Critical couplings of the well 1/(1 + r²)³ in two dimensions, from Birman–Schwinger traces

In the continuum in two dimensions, H = −∇² − g v(r) (ħ = 1, mass ½), with v(r) = 1/(1 + r²)³. Bound states with |m| = 1 appear at couplings g₁ < g₂ < …. Bound the first two from the sums Tₙ = Σⱼ gⱼ⁻ⁿ, then repeat for |m| = 2 and for |m| = 3.

Bounds are rounded outwards (lower ones down, upper ones up). Percentages come from the printed numbers.

At zero energy the radial function is r f, with f″ + 3f′/r = −g v f and f(0) = 1. It decays when the Jost function D(g) = f(∞) vanishes. Expanding f = Σ(−g)ⁿfₙ gives f₀ = 1 and fₙ₊₁(r) = ∫₀^r s v(s) [1 − (s/r)²] fₙ(s) ds/2, and these nested integrals were enclosed with piecewise Taylor polynomials in 0.5 s. With D = Σ(−g)ⁿdₙ:

d₁ = ∫ r v dr/2 = 1/8 = 0.125
d₂ ≈ 0.005208333, d₃ ≈ 0.0001085069, d₄ ≈ 1.356337×10⁻⁶, d₅ ≈ 1.130281×10⁻⁸, d₆ ≈ 6.727861×10⁻¹¹

Decimals are shown rounded, and later steps use unrounded values. D is the determinant Π(1 − g/gⱼ) of a positive kernel, so T₁ = d₁, T₂ = d₁T₁ − 2d₂, and so on by Newton's identities:

T₂ ≈ 0.015625000 − 0.010416667 ≈ 0.005208333
T₃ ≈ 0.0006510417 − 0.0006510417 + 0.0003255208 ≈ 0.0003255208
T₄ ≈ 0.000040690104 − 0.000027126736 + 0.000013563368 − 5.425347×10⁻⁶ ≈ 0.00002170139
T₅ ≈ 1.469365×10⁻⁶, T₆ ≈ 9.990874×10⁻⁸

Positivity means Tₙ^(−1/n) < g₁ < Tₙ₋₁/Tₙ. By Bonferroni's inequalities, the first zero of D cut off at order n is a lower bound for odd n and an upper one for even n. A validated node count gives 14.68197 < g₁ < 14.68198, and brackets give each printed bound's relative error, from the middle of that interval.

n | Tₙ^(−1/n) | Tₙ₋₁/Tₙ | zero at order n
1 | 8.0 (46%) | none | 8.0 (46%)
2 | 13.85 (5.7%) | 24.1 (64%) | none
3 | 14.53 (1.0%) | 16.1 (9.7%) | 13.3 (9.4%)
4 | 14.651 (0.21%) | 15.01 (2.2%) | 14.98 (2.0%)
5 | 14.6748 (0.049%) | 14.770 (0.60%) | 14.659 (0.16%)
6 | 14.6802 (0.012%) | 14.708 (0.18%) | 14.6836 (0.011%)

Four traces also define a 2×2 Ritz problem, (T₁ − gT₂)(T₃ − gT₄) = (T₂ − gT₃)², or g² − 144.0000g + 1920.000 = 0. Its roots G₁ ≈ 14.86857 and G₂ ≈ 129.13 give g₁ ≤ 14.87, 1.7 times closer than T₃/T₄, and g₂ ≤ 129.2. Taking G₂⁻⁴ ≈ 3.60×10⁻⁹ out of T₄ raises that trace's bound from 14.65136 to g₁ ≥ 14.65197, which removes 2.0% of its error. Taking G₁⁻² ≈ 0.0045234 out of T₂ gives g₂ ≥ 38.2, which is 22% below the node count's g₂ ≈ 49.218.

For |m| = 2, the kernel is [1 − (s/r)⁴]/4:
d₁ = ∫ r v dr/4 = 1/16 = 0.0625
d₂ ≈ 0.001585451, d₃ ≈ 0.00002249195, d₄ ≈ 2.057274×10⁻⁷
T₂ ≈ 0.0039062500 − 0.0031709021 ≈ 0.0007353479
T₃ ≈ 0.000045959244 − 0.000099090691 + 0.000067475853 ≈ 0.00001434441
T₄ ≈ 8.9652540×10⁻⁷ − 1.16585810×10⁻⁶ + 1.40574694×10⁻⁶ − 8.2290966×10⁻⁷ ≈ 3.135046×10⁻⁷
Then g² − 365.1528g + 14362.00 = 0, so 42.26 ≤ g₁ ≤ 44.9 and, from T₃, 67.5 ≤ g₂ ≤ 321.

For |m| = 3, the kernel is [1 − (s/r)⁶]/6:
d₁ = ∫ r v dr/6 = 1/24 ≈ 0.04166667
d₂ ≈ 0.0007556472, d₃ ≈ 8.066904×10⁻⁶, d₄ ≈ 5.771912×10⁻⁸
T₂ ≈ 0.0017361111 − 0.0015112945 ≈ 0.0002248166
T₃ ≈ 9.367359×10⁻⁶ − 0.00003148530 + 0.00002420071 ≈ 2.082769×10⁻⁶
T₄ ≈ 8.6782034×10⁻⁸ − 1.69882060×10⁻⁷ + 3.36120993×10⁻⁷ − 2.30876468×10⁻⁷ ≈ 2.214450×10⁻⁸
Then g² − 709.4902g + 56577.82 = 0, so 81.9 ≤ g₁ ≤ 91.6 and, from T₃, 108 ≤ g₂ ≤ 618.

In these two cases node counts give g₁ ≈ 42.788 and 84.366, and g₂ ≈ 92.930 and 150.10, so g₂/g₁ goes from 3.35 to 2.17 and 1.78. Bargmann's 1/T₁ now falls short of g₁ by 63% and 72%, and T₂^(−1/2) by 14% and 21%. These intervals don't order the second |m| = 1 level and the first |m| = 3 level, which the node count puts at g ≈ 49.218 and 84.366.

Where the rounded working above lands on a short decimal, the bound is taken one unit further out, to allow for the digits not shown.